The size of the ground state of a Coulomb-plus-square-root potential for bottom–charm mesons, from energies alone

In the continuum in three dimensions, H = −0.4∇² + V(r), in GeV and GeV⁻¹, for a reduced mass of 1.25, with V(r) = −0.2/r + 0.7√r. Without its wavefunction, bound the ground state's kinetic energy ⟨T⟩, ⟨r²⟩, ⟨1/r⟩, the density at the origin, and the polarizability α, defined by the second-order shift −½αF² under a potential Fz. Each gap is relative to the middle of its interval.

Bounds are rounded outwards (lower ones down, upper ones up), and the least transition energy Δ is rounded down. Gaps and other percentages come from the printed numbers.

Validated node counts give 0.9906611 < E < 0.9906612 for the ground state, and put the lowest p level above 1.3542738. So every dipole transition costs at least Δ = 0.363612. The Thomas–Reiche–Kuhn sum Σ(Eₙ − E)|⟨n|z|0⟩|² = 0.4 then gives ⟨r²⟩ ≤ 1.2/Δ ≤ 3.3003 and ⟨T⟩ ≥ 3Δ/4 ≥ 0.27270 (Bertlmann–Martin).

For any f, the ground-state energy E(δ) of H + δf is concave in δ, with slope ⟨f⟩ at 0. So ⟨f⟩ lies between (E(δ) − E)/δ and (E − E(−δ))/δ, which need only lower bounds on E(±δ) and the upper bound on E. A numerical wavefunction was used to choose the size of δ, but any δ gives valid bounds.

For f = T, which changes the mass:
δ | E(δ) above | lower | E(−δ) above | upper | gap
0.1 | 1.01925 | 0.285 | 0.95915 | 0.316 | 10%
0.02 | 0.9965935 | 0.2966 | 0.9846129 | 0.3025 | 2.0%
0.004 | 0.9918567 | 0.2988 | 0.9894609 | 0.3001 | 0.43%

For f = r², H − δf is unbounded below, which gives no upper bound:
δ | E(δ) above | lower
0.01 | 1.02089 | 3.02
0.002 | 0.9969574 | 3.148
0.0004 | 0.9919317 | 3.1762

For f = 1/r:
δ | E(δ) above | lower | E(−δ) above | upper | gap
0.05 | 1.032098 | 0.828 | 0.947622 | 0.861 | 3.9%
0.01 | 0.9990745 | 0.8413 | 0.9821837 | 0.8478 | 0.77%
0.002 | 0.9923489 | 0.8438 | 0.9889708 | 0.8452 | 0.17%

For f = V′ = 0.2/r² + 0.35/√r:
δ | E(δ) above | lower | E(−δ) above | upper | gap
0.05 | 1.017697 | 0.540 | 0.962330 | 0.567 | 4.9%
0.01 | 0.9961655 | 0.5504 | 0.9851051 | 0.5557 | 0.96%
0.002 | 0.9917660 | 0.5524 | 0.9895541 | 0.5536 | 0.22%

From ⟨T⟩ ≤ 0.3001, Heisenberg's inequality gives ⟨r²⟩ ≥ 0.9/⟨T⟩ ≥ 2.9990, and its Coulomb version gives ⟨1/r⟩ ≤ √(⟨T⟩/0.4) ≤ 0.86617. The first is exact for a Gaussian and the second for an exponential. At the uncertified true values, ⟨T⟩ ≈ 0.29948, ⟨r²⟩ ≈ 3.1840 and ⟨1/r⟩ ≈ 0.84453, these two inequalities miss by 5.6% and 2.5%, while the sum rule misses ⟨r²⟩ by 3.7% and ⟨T⟩ by 8.9%.

Altogether 3.1762 ≤ ⟨r²⟩ ≤ 3.3003. Since α = 2Σ|⟨n|z|0⟩|²/(Eₙ − E), Cauchy–Schwarz with the sum rule gives α ≥ ⟨r²⟩²/1.8 ≥ 5.60 (Kirkwood), and replacing each denominator by Δ gives α ≤ 2⟨r²⟩/(3Δ) ≤ 6.06. By Schwinger's identity, |ψ(0)|² = ⟨V′⟩/(1.6π) is between 0.10989 and 0.11014.

The same steps for other parameters, each with its own small δ:
- V = −0.35/r + 0.7√r has Δ = 0.42995 and 0.3224 ≤ ⟨T⟩ ≤ 0.371, so 2.425 ≤ ⟨r²⟩ ≤ 2.792, which miss the uncertified 2.6468 by 8.4% and 5.5%. Concavity gives ⟨r²⟩ ≥ 2.637, so 3.86 ≤ α ≤ 4.33.